Bound states of a network with eleven attractive vertices and two leads

The wires are AB, AC, DE, EG, FI, HJ, KL of length 1; BD, CI, DF, GH, JK, JM, KN of length 2. Half-infinite leads start at B and C. A continuous ψ has the energy ∫ψ′² + Σαψ(vertex)², with α = −2 at A, D, F, G, H, J and L; α = −1 at E, I, K and N; α = 0 at B, C and M. Count the levels λ = −κ² below the continuum, and bound them.

Bounds on λ and κ are rounded outwards (lower ones down, upper ones up), and for the supersolution κ coth κℓ is rounded down and κ/sinh κℓ up. Percentages and factors come from the printed bounds, and are rounded up.

For given vertex values, named after the vertices, the least energy is approached with ψ linear on the wires and nearly constant on the leads:

3B²/2 + 3C²/2 + E² − F²/2 − G²/2 − H²/2 + I²/2 + K² − L² + M²/2 − N²/2 − 2AB − 2AC − BD − CI − 2DE − DF − 2EG − 2FI − GH − 2HJ − JK − JM − 2KL − KN
= −(L + K)² + (1/2)(M − J)² − (1/2)(N + K)² + (5/2)(K − J/5)² − (3/5)(J + 5H/3)² + (7/6)(H − 3G/7)² − (5/7)(G + 7E/5)² + (12/5)(E − 5D/12)² + (3/2)(B − 2A/3 − D/3)² − (2/3)(A + 3C/2 + D/2)² + 3(C + D/6 − I/6)² − (1/2)(D + F − I/6)² + (31/72)(I − 78F/31)² − (169/62)F².

With seven negative squares, there are exactly seven negative levels.

Cutting every wire at its midpoint lowers all levels, and forcing ψ = 0 at a vertex's neighbours raises the lowest. Either way, each attractive vertex is left at the centre of a star, whose κ solves one equation.

vertex | cut star | pinned star
A | κ[2 tanh(κ/2)] = 2, κ ≤ 1.544 | unbound: Σ1/ℓ = 2 ≥ 2
D, J | κ[tanh(κ/2) + 2 tanh(κ)] = 2, κ ≤ 1.005 | unbound: Σ1/ℓ = 2 ≥ 2
E | κ[2 tanh(κ/2)] = 1, κ ≤ 1.044 | unbound: Σ1/ℓ = 2 ≥ 1
F, G, H | κ[tanh(κ/2) + tanh(κ)] = 2, κ ≤ 1.362 | κ[coth(κ) + coth(2κ)] = 2, κ ≥ 0.742
I | κ[tanh(κ/2) + tanh(κ)] = 1, κ ≤ 0.888 | unbound: Σ1/ℓ = 3/2 ≥ 1
K | κ[tanh(κ/2) + 2 tanh(κ)] = 1, κ ≤ 0.67 | unbound: Σ1/ℓ = 2 ≥ 1
L | κ[tanh(κ/2)] = 2, κ ≤ 2.4 | κ[coth(κ)] = 2, κ ≥ 1.91
N | κ[tanh(κ)] = 1, κ ≤ 1.2 | κ[coth(2κ)] = 1, κ ≥ 0.957

So −5.76 ≤ λ₁ ≤ −3.64.

For given vertex values, the least energy plus κ²∫ψ² is a quadratic form. Its matrix Q has the diagonal α + κ×(leads) + Σκ coth κℓ and the off-diagonals −κ/sinh κℓ. At κ = 1.99, (κ coth κℓ, κ/sinh κℓ) is (2.065, 0.555) for ℓ = 1; (1.991, 0.075) for ℓ = 2. Rounded down and applied to (1, 1, 1, 1, 1, 1, 1, 1, 1, 1, 6, 52, 1, 1), Q gives

A: 2.130×1 − 0.555×(1 + 1) = 1.02
B: 6.046×1 − 0.555×1 − 0.075×1 = 5.416
C: 6.046×1 − 0.555×1 − 0.075×1 = 5.416
D: 4.047×1 − 0.075×(1 + 1) − 0.555×1 = 3.342
E: 3.130×1 − 0.555×(1 + 1) = 2.02
F: 2.056×1 − 0.075×1 − 0.555×1 = 1.426
G: 2.056×1 − 0.555×1 − 0.075×1 = 1.426
H: 2.056×1 − 0.075×1 − 0.555×1 = 1.426
I: 3.056×1 − 0.075×1 − 0.555×1 = 2.426
J: 4.047×1 − 0.555×1 − 0.075×(6 + 1) = 2.967
K: 5.047×6 − 0.075×(1 + 1) − 0.555×52 = 1.272
L: 0.065×52 − 0.555×6 = 0.05
M: 1.991×1 − 0.075×1 = 1.916
N: 0.991×1 − 0.075×6 = 0.541

Such a positive vector with no negative row (a supersolution) makes Q positive semidefinite, so λ₁ ≥ −3.9601. In general Q has one negative pivot for each level below −κ². Take the pivots from A to N.

At κ = 1.986 they are 2.12, 5.89, 5.89, 4.04, 3.05, 2.05, 1.95, 2.05, 2.90, 3.89, 5.04, 0.00095, 1.99, 0.915, and at 1.985 the negative one is L's −3.2×10⁻⁵, so −3.9442 ≤ λ₁ ≤ −3.9402.
At κ = 1.182 they are 0.855, 3.06, 2.88, 1.82, 1.50, 0.596, 0.200, 0.378, 0.494, 0.083, 2.22, −0.860, 0.483, 0.185, and at 1.181 the negative ones are L's −0.93 and M's −0.21, so −1.3972 ≤ λ₂ ≤ −1.3947.
At κ = 1.102 they are 0.751, 2.70, 2.40, 1.61, 1.33, 0.455, −0.018, 3.84, 0.134, 0.155, 2.24, −0.927, 0.693, 0.110, and at 1.101 the negative ones are G's −0.021, L's −1.0 and M's −0.27, so −1.2145 ≤ λ₃ ≤ −1.2122.
At κ = 0.991 they are 0.616, 2.15, 1.49, 1.31, 1.06, 0.247, −0.434, 0.516, −1.31, 0.188, 1.95, −1.07, 0.559, 0.00095, and at 0.99 the negative ones are G's −0.44, I's −1.3, L's −1.1 and N's −0.00088, so −0.9821 ≤ λ₄ ≤ −0.9801.
At κ = 0.977 they are 0.599, 2.07, 1.34, 1.27, 1.02, 0.219, −0.517, 0.471, −1.65, 0.030, −0.325, 1.56, −11.4, 0.0012, and at 0.976 the negative ones are G's −0.52, I's −1.7, K's −1.9, L's −0.32 and N's −0.00082, so −0.9546 ≤ λ₅ ≤ −0.9525.
At κ = 0.889 they are 0.501, 1.54, −0.013, 8.27, 1.41, 0.179, −0.360, 0.457, −0.067, 6.27, 2.12, −1.11, 0.926, −0.089, and at 0.888 the negative ones are C's −0.035, G's −0.42, I's −0.70, J's −0.52, L's −1.1 and N's −0.088, so −0.7904 ≤ λ₆ ≤ −0.7885.
At κ = 0.393 they are 0.102, −7.28, 4.66, 0.205, −3.53, −0.039, 8.89, −0.373, 1.76, 0.418, 0.761, −2.20, −0.025, 0.121, and at 0.392 the negative ones are B's −7.3, E's −3.6, F's −0.041, H's −0.37, L's −2.2, M's −0.062 and N's −0.23, so −0.15445 ≤ λ₇ ≤ −0.15366.

Against those upper bounds, κ² of the deepest cut stars overstates the binding energies by at most 47%, 71%, 54%, 90%, 95%, 83% and a factor of 7.1, and the supersolution, with κ set just above the numerical ground state's, overstates the first by at most 0.51%.

With R the inverse of the zero-energy form's matrix, changing one α by −1/Rᵥᵥ makes that form singular, and a level passes through zero.

vertex | α | Rᵥᵥ | the count becomes
A | −2 | −129/169 | 6 for α ≥ −89/129 ≈ −0.690
B | 0 | 38/169 | 8 for α < −169/38 ≈ −4.45
C | 0 | 38/169 | 8 for α < −169/38 ≈ −4.45
D | −2 | −348/169 | 6 for α ≥ −527/348 ≈ −1.51
E | −1 | 10/169 | 8 for α < −179/10 ≈ −17.9
F | −2 | −62/169 | 6 for α ≥ 45/62 ≈ 0.726
G | −2 | −217/169 | 6 for α ≥ −265/217 ≈ −1.22
H | −2 | 105/169 | 8 for α < −379/105 ≈ −3.61
I | −1 | 0 | 7 for every α
J | −2 | 10/169 | 8 for α < −189/10 ≈ −18.9
K | −1 | 68/169 | 8 for α < −237/68 ≈ −3.49
L | −2 | −101/169 | 6 for α ≥ −33/101 ≈ −0.327
M | 0 | 348/169 | 8 for α < −169/348 ≈ −0.486
N | −1 | −270/169 | 6 for α ≥ −101/270 ≈ −0.374